Using the spin of an open shell in a 2-RDM bound: 7 electrons in 5 orbitals of the radical CN([O])F

The radical CH₃FNO (SMILES CN([O])F). Bond lengths in Å: N–O 1.20. We keep 7 electrons in 5 localized ROHF/6-31G orbitals of the doublet, and freeze the other 26. Filled in the mean field: 1 = σ(N–O), 2 = π(N–O), 3 = p(O). Half filled: 4 = π*(N–O). Empty: 5 = σ*(N–O).

H = Σ h_pq E_pq + ½ Σ (pq|rs)(E_pq E_rs − δ_qr E_ps), where E_pq = a_p†a_q + b_p†b_q, and a and b annihilate up and down electrons. Our bounds are for this finite model, defined by these rounded integrals, with h_pq = h_qp, (pq|rs) = (qp|rs) = (rs|pq) and all others zero. Repulsion integrals under 4 were replaced by their mean field. All energies are in millihartree.
h11 = −5190, h22 = −3810, h33 = −4059, h44 = −3684, h55 = −3665, h12 = 62, h14 = 93, h15 = 258, h23 = −6, h24 = 344, h25 = −129, h34 = −8, h45 = −75
(11|11) = 892, (11|22) = 611, (11|33) = 634, (11|44) = 601, (11|55) = 800, (22|22) = 587, (22|33) = 481, (22|44) = 539, (22|55) = 592, (33|33) = 737, (33|44) = 582, (33|55) = 624, (44|44) = 596, (44|55) = 601, (55|55) = 777
(12|12) = 64, (13|13) = 53, (14|14) = 30, (15|15) = 200, (23|23) = 16, (24|24) = 177, (25|25) = 37, (34|34) = 25, (35|35) = 32, (45|45) = 37
(11|12) = −18, (11|14) = −20, (11|15) = −13, (11|24) = −26, (11|25) = 27, (11|45) = 17, (22|12) = 13, (22|14) = 11, (22|15) = 37, (22|24) = 54, (22|25) = 11, (33|12) = −25, (33|14) = −23, (33|15) = −141, (33|24) = −145, (33|25) = 34, (33|34) = 6, (33|45) = 18, (44|14) = −12, (44|15) = −66, (44|24) = −72, (44|25) = 20, (44|45) = 15, (55|12) = −24, (55|14) = −18, (55|15) = −22, (55|24) = −28, (55|25) = 17, (55|45) = 8
(12|15) = 23, (12|24) = 35, (12|25) = 9, (12|45) = 36, (13|23) = −4, (13|35) = −29, (14|15) = 18, (14|24) = 21, (14|25) = 20, (14|45) = −15, (15|24) = 136, (15|25) = −27, (15|45) = −15, (23|34) = −16, (23|35) = 5, (24|25) = −22, (24|34) = −5, (24|45) = −8, (25|45) = 4

How cheaply can we narrow the window on the energy E of the lowest doublet, and how much comes from its spin alone? The variational 2-RDM (two-electron reduced density matrix) lower bound, or bootstrap, is a semidefinite program. Its unknowns are the one- and two-body moments (expectation values), and it minimizes ⟨H⟩ under conditions that the true state meets. The moments that it finds, the minimizer, need not be those of any state. They can be taken real, and averaged over spin rotations. For an open shell, averaging over rotations makes the program smaller but the bound weaker. We start with the sum rules ⟨N⟩ = 7, ⟨E_pq N⟩ = 7⟨E_pq⟩ and ⟨S²⟩ = ¾, and with ⟨O†O⟩ ≥ 0 for every O that removes two electrons (the P condition), adds two (Q) or moves one (G). Our plan from the start is to take the state with Sz = S in place of the average over rotations. In the first step we compare that with some cheap conditions, and then we set a target for the gap. At each later step we try further conditions, going on to larger ones, up to a limit, if none gains much. We shortlist them by their results, and from that list keep the cheapest that meets the target, or else the cheapest that gains at least nine tenths as much as the best.

For orbital 1, say, α1 = a1†a1, β1 = b1†b1, α1′ = 1 − α1, n1 = E11, m1 = 2 − n1, q1 = n1 − 1, S1 is its spin, and z1, s1 and d1 project on zero, single and double occupation. A configuration lists the number of electrons in each orbital. The upper bound comes from a trial state, here the lowest doublet eigenvector, at −17767.203. Its main configurations, with their weights rounded down, are 22210 98.5%, 11221 0.75%, 02212 0.38%, 21220 0.09%, 20212 0.04%, 22012 0.03%. Numbers are computed in floating point unless they are called proved. Proved bounds are rounded outwards. Unproved energies and gains can be off by 1 in their last digit, as we round them so that they add up. Working uses the printed numbers, an expectation value given without working uses the unrounded moments, and a 0 may be a small number rounded.

Step 1. P, Q and G give −17768.928, which leaves a gap of 1.725. We show a few of the moments, rounded, in units of 10⁻⁴. We mostly pick ones that differ a lot from the trial state's, or that a test below depends on.
moment | meaning | trial state | minimizer
d5 | σ*(N–O) doubly occupied | 49 | 64
S1·S2 | spin correlation of σ(N–O) and π(N–O) | −15 | −30
S1·S4 | spin correlation of σ(N–O) and π*(N–O) | 0 | 18
S2·S3 | spin correlation of π(N–O) and p(O) | 0 | 2
S2·S5 | spin correlation of π(N–O) and σ*(N–O) | 11 | 18
S3·S4 | spin correlation of p(O) and π*(N–O) | 0 | 1
E41E52 | electrons from σ(N–O) to π*(N–O) and from π(N–O) to σ*(N–O) | 402 | 239
Against the trial state, the minimizer changes the terms of H that move no electrons by +2.39. Among the others, it saves most on moving two electrons from σ(N–O) and π(N–O) to π*(N–O) and σ*(N–O) (−1.37), then a pair from σ(N–O) to σ*(N–O) (−1.11), then an electron from σ(N–O) to σ*(N–O) (−0.54).

In this step we search separately for inequalities that involve the total spin, and reserve up to two numbered tests for them, even if other kinds of test promise more. To find the other numbered tests, we scan thousands of simple inequalities and equations at the minimizer, and pick a few that it breaks, favouring short ones with a large estimated gain.

(1) While π*(N–O) holds one electron, the other orbitals have spin 0 or 1, to make ½ in all. Then S4·S = ½(S² + S4² − (S − S4)²) is ¾ or −¼. So S4·S ≤ ¾ s4.
⟨S4·S⟩ = ⟨¾ s4 + S1·S4 + S2·S4 + S3·S4 + S4·S5⟩ = ¾(9898) + 18 + (−1) + 1 + (−10) = 7431.5
⟨¾ s4 − S4·S⟩ = ¾(9898) − 7431.5 = −8, which is impossible. The trial state gives 2.1. Mixing in 8/10.1 ≈ 79% of the trial state would repair it, so alone it can close at most that much of the gap.

(2) Let T = S3 + S4, the spin of p(O) and π*(N–O), and R = S − T. They must couple to spin ½, so T·S = ½(S² + T² − R²) is 0 if T² = 0, and otherwise has these ranges: T² = ¾, −¼ to ¾; T² = 2, −½ to 1. So T² − T·S ≥ 0.
⟨T·R⟩ = ⟨S1·S3 + S2·S3 + S3·S5 + S1·S4 + S2·S4 + S4·S5⟩ = 0 + 2 + 0 + 18 + (−1) + (−10) = 9
With T·S = T² + T·R, ⟨T² − T·S⟩ = ⟨−T·R⟩ = −9, which is impossible. The trial state gives 2.1. So alone it can close at most 9/11.1 ≈ 81% of the gap.

(3) W = S1·S5 − S2·S5 vanishes unless σ*(N–O) has an unpaired electron. If only orbital 1 has one too, W ≥ −¾, and if only 2 has, W ≥ −¼. If both have, W is 0 in the quartet and ±½√3 in the doublets. So, rounding down, W ≥ −⅞ s5.
⟨⅞ s5 + S1·S5 − S2·S5⟩ = ⅞(67) + (−53) − 18 ≈ −12.4, which is impossible. The trial state gives 6.6.

Erdahl's T1 condition is ⟨O†O + OO†⟩ ≥ 0 for any sum O of products of three annihilators. The three-body terms cancel. Braces limit O to some orbitals. Doublet or quartet limits O to that spin.
A condition's cost is its number of Lagrange multipliers: one for an equation or inequality, and r(r + 1)/2 for each spin block with r rows, which makes 1000 for P, Q and G. Its least eigenvalue is that of its matrix at the current minimizer, in the moments' units, with a row for each distinct product of operators. Its gain is the rise in the bound when we add it and solve again.
Instead of averaging over rotations, we can take the member |ψ⟩ of the multiplet with Sz = S. Its up and down moments are then separate unknowns, the sum rules say that N↑ − 4, N↓ − 3 and S₊ = Σ a_p†b_p annihilate it, and each block has one change in Sz instead of one spin.
To search for good orbitals for a type of condition, we estimate the gains of many choices, solve with up to three of the most promising, and list the best. Other candidates may just take the orbitals of a numbered test. In all we solve with 9 conditions, and list 7.
condition | cost | least eigenvalue | gain
(2) alone | 1 | – | 0.134
(1) alone | 1 | – | 0.099
(1) for every choice of orbitals | 5 | – | 0.169
(3) for every choice of orbitals | 60 | – | 0.106
doublet T1 on {1,2,4,5} | 210 | −12 | 0.355
T1 on {1,2,4,5} | 220 | −12 | 0.355
P, Q and G for Sz = S | 2795 | – | 1.435
Taking Sz = S gains most in this table, but we put a low cap on the others' cost. Adding all of T1 instead would gain 0.595 at a cost of 875. As planned, we take Sz = S from now on, and the gap falls to 0.290. We set a target of 0.04.

Step 2. The unit is now 10⁻⁵.
moment | meaning | trial state | minimizer
s4 | π*(N–O) singly occupied | 99082 | 99041
z3 | p(O) empty | 33 | 36
α2 − β2 | spin density of π(N–O) | 826 | 853
α4 − β4 | spin density of π*(N–O) | 99054 | 99012
E51E42 | electrons from σ(N–O) to σ*(N–O) and from π(N–O) to π*(N–O) | −12030 | −12254

T2 is like T1, but for products of a creator followed by two annihilators. The negative eigenvalues of the whole T1 matrix, over spin orbitals, add up to −75 in those units, with most weight on products of the orbitals 125 (29%), 155 (16%), 145 (15%) and 255 (14%). Those of T2 add up to −874, led by 1†34 (6%), 5†15 (6%), 4†15 (5%) and 1†15 (5%).

(4) In a doublet, the spins of σ(N–O) and σ*(N–O) are correlated equally along every axis, since 3 S1z S5z − S1·S5 has spin 2, which can't couple ½ to ½.
⟨3 S1z S5z − S1·S5⟩ = ⟨−½ α1′α5 + ½ β1′α5 + ½ α1′β5 + a1†b5†b1a5 − ½ β1′β5⟩ = −½(878) + ½(454) + ½(414) + 366 − ½(732) = −5, which is impossible.

(5) X = α3′ + β4 − β3′ takes integer values, so X(X − 1) ≥ 0.
⟨½X(X − 1)⟩ = ⟨β3′ − α3′β3′ + α3′β4 − β3′β4⟩ = 56 − 36 + 8 − 40 = −12, which is impossible. The trial state gives 0.

T2′ extends T2 by letting each of its two squares add its own single annihilators, on any of the same orbitals, to O. Three sets in braces give the orbitals for each of O's three factors. We can ask that a few orbitals have a positive reduced density matrix, with only the electron numbers and spins that the other orbitals can complete. Its higher moments are new unknowns, shared with any other condition on those orbitals. Spin-resolved P, Q and G count only the part of O|ψ⟩ whose spin equals its Sz = M ≥ 0. With O′ = [S₊, O] and O″ = [S₊, O′], its squared norm is ⟨O†O⟩ − ⟨O′†O′⟩/(2M + 2) + ⟨O″†O″⟩/(2(2M + 2)(2M + 3)). The quadrupole sum rules say that all two-body operators of spin 2 have zero expectation in a doublet. A triangle inequality says that the probabilities of an occupation pattern on three spin orbitals and of its opposite have a nonnegative sum.
We solve with 15 conditions, and list 11.
condition | cost | least eigenvalue | gain
(5) for every choice of orbitals | 20 | – | 0.008
density matrix of {3,4} | 21 | – | 0.007
quadrupole sum rules | 55 | – | 0.036
T1 on {1,2,3} | 92 | 98548 | 0.000
density matrix of {1,2,5} | 100 | – | 0.077
T2′ on {3,4} | 216 | −12 | 0.007
spin-resolved P | 380 | 0.87 | 0.000
spin-resolved Q | 380 | 0 | 0.000
T2 on {1,2}†{1,2}{1,4} | 462 | −4.9 | 0.005
all triangle inequalities | 480 | −12 | 0.008
spin-resolved G | 1600 | −7.9 | 0.025
We keep the density matrix of {1,2,5}, and the gap falls to 0.213.

Step 3.
moment | meaning | trial state | minimizer
z3 | p(O) empty | 33 | 38
m3q4 | holes in p(O) times excess electrons in π*(N–O) | 21 | 58
α2 − β2 | spin density of π(N–O) | 826 | 846
α4 − β4 | spin density of π*(N–O) | 99054 | 99013
E51E42 | electrons from σ(N–O) to σ*(N–O) and from π(N–O) to π*(N–O) | −12030 | −12179

The negative eigenvalues of T1 add up to −66, led by 125 (37%), 155 (19%), 255 (16%) and 145 (12%). Those of T2 add up to −850, led by 1†34 (8%), 5†15 (6%), 4†15 (5%) and 3†12 (5%).

(6) In a doublet, the spins of σ(N–O) and π(N–O) are correlated equally along every axis, since S1·S2 − 3 S1z S2z has spin 2, which can't couple ½ to ½.
⟨S1·S2 − 3 S1z S2z⟩ = ⟨−½ α1′α2′ + ½ β1′α2′ + ½ α1′β2′ − a1†b2†b1a2 − ½ β1′β2′⟩ = −½(0) + ½(30) + ½(467) − 103 − ½(307) = −8, which is impossible.

(7) X = β2′ + β3′ − α3′ takes integer values, so X(X − 1) ≥ 0.
⟨½X(X − 1)⟩ = ⟨α3′ − β2′α3′ + β2′β3′ − α3′β3′⟩ = 38 − 13 + 7 − 38 = −6, which is impossible. The trial state gives 0.

We solve with 15 conditions, and list 11.
condition | cost | least eigenvalue | gain
(7) alone | 1 | – | 0.003
density matrix of {2,3} | 21 | – | 0.003
quadrupole sum rules | 55 | – | 0.119
T1 on {1,2,3} | 92 | 98554 | 0.000
density matrix of {1,2,3} | 100 | – | 0.028
T2′ on {2,3} | 216 | −5.4 | 0.003
spin-resolved P | 380 | 4.1 | 0.000
spin-resolved Q | 380 | 0 | 0.000
T2 on {1,2,4}†{1}{4,5} | 384 | −7.2 | 0.012
T1 on {1,5}{1,2,5}{2,4,5} | 440 | −14 | 0.042
spin-resolved G | 1600 | −5.6 | 0.022
The last addition has raised the gain of the quadrupole sum rules from 0.036 to 0.119. We keep the quadrupole sum rules, and the gap falls to 0.094.

Step 4.
moment | meaning | trial state | minimizer
n5 | electrons in σ*(N–O) | 1804 | 1824
m1n5 | holes in σ(N–O) times electrons in σ*(N–O) | 2397 | 2442
α2 − β2 | spin density of π(N–O) | 826 | 834
α4 − β4 | spin density of π*(N–O) | 99054 | 99042
E41E52 | electrons from σ(N–O) to π*(N–O) and from π(N–O) to σ*(N–O) | 4024 | 4131
Against the trial state, the minimizer changes the terms of H that move no electrons by +0.297. Among the others, it saves most on moving two electrons from σ(N–O) and π(N–O) to π*(N–O) and σ*(N–O) (−0.238), then a pair from σ(N–O) to σ*(N–O) (−0.137).

The negative eigenvalues of T1 add up to −47, led by 125 (42%), 145 (40%), 255 (6%) and 114 (5%). Those of T2 add up to −357, led by 5†45 (9%), 5†25 (9%), 1†12 (9%) and 1†14 (8%).

(8) This tests the amplitude for moving two electrons from σ(N–O) and π(N–O) to π*(N–O) and σ*(N–O) with the T1 operators u = a1b4b5, v = b1b4a5, w = a2b4b5 and x = a1b1b2, writing (u,v) for ⟨u†v + vu†⟩.
(u,u) = ⟨α1β4β5 + α1′β4′β5′⟩ = ⟨α1′ − α1′β4 − α1′β5 + β4β5⟩ = 865 − 462 − 414 + 304 = 293
(v,v) = ⟨β1β4α5 + β1′β4′α5′⟩ = ⟨β1′ − β1′β4 − β1′α5 + β4α5⟩ = 749 − 336 − 450 + 527 = 490
(w,w) = ⟨α2β4β5 + α2′β4′β5′⟩ = ⟨α2′ − α2′β4 − α2′β5 + β4β5⟩ = 102 − 46 − 54 + 304 = 306
(x,x) = ⟨α1β1β2 + α1′β1′β2′⟩ = ⟨1 − α1′ − β1′ − β2′ + α1′β1′ + α1′β2′ + β1′β2′⟩ = 100000 − 865 − 749 − 935 + 405 + 469 + 299 = 98624
(u,v) = ⟨−a1†b5†b1a5⟩ = −357
(u,w) = ⟨−a2†a1 + a2†a1β4 + a2†a1β5⟩ = −196 + 106 + 93 = 3
(u,x) = ⟨b4†b5†b2b1⟩ = 5421
(v,w) = ⟨−a2†b5†b1a5⟩ = 95
(v,x) = ⟨a5†b4†b2a1⟩ = −6707
(w,x) = 0
For O = 11u − 6v + 2w − x, (O,O) = 121(293) + 36(490) + 4(306) + 98624 − 132(−357) + 44(3) − 22(5421) − 24(95) + 12(−6707) − 4(0) = −1829, which is impossible. The trial state gives 566.

We solve with 15 conditions, and list 11.
condition | cost | least eigenvalue | gain
(8) with any coefficients | 10 | −12 | 0.009
T1 on {1,2,3} | 92 | 98564 | 0.000
density matrix of {1,2,3} | 100 | – | 0.002
(8) for every choice of orbitals | 120 | – | 0.009
T2′ on {2,3} | 216 | −0.10 | 0.000
spin-resolved Q | 380 | 0 | 0.000
spin-resolved P | 380 | 2.5 | 0.000
T2 on {1}†{1,5}{2,3,4} | 384 | −9.2 | 0.011
T1 on {1,5}{1,2,5}{2,4,5} | 440 | −22 | 0.067
all triangle inequalities | 480 | −0.07 | 0.000
spin-resolved G | 1600 | −1.3 | 0.006
The last addition has cut the gain of the density matrix of {1,2,3} from 0.028 to 0.002. We keep T1 on {1,5}{1,2,5}{2,4,5}, and the gap falls to 0.027.

That meets the target. All three spin-resolved conditions and the quadrupole sum rules, in place of our additions, would leave 0.249. Leaving out each addition in turn would lose 0.143, 0.144 and 0.067. For comparison, P, Q and G for Sz = S would leave 0.023 with all of T1 at a cost of 2660, or 0.000 with all of T2′ at a cost of 36960.

For the conditions that we kept, the Lagrange multipliers write H as a constant plus terms with nonnegative expectation values (a sum-of-squares certificate, too long to print). Rounding them and the trial state, checking in exact arithmetic and rounding the result outwards proves −17767.231 ≤ E ≤ −17767.202.
Evaluating the certificate in the trial state shows where the remaining gap is, rounded so as to add up: 0.001 in Q, 0.006 in G, 0.001 in the density matrix of {1,2,5} and 0.019 in T1 on {1,5}{1,2,5}{2,4,5}. The other conditions have under 0.001 each.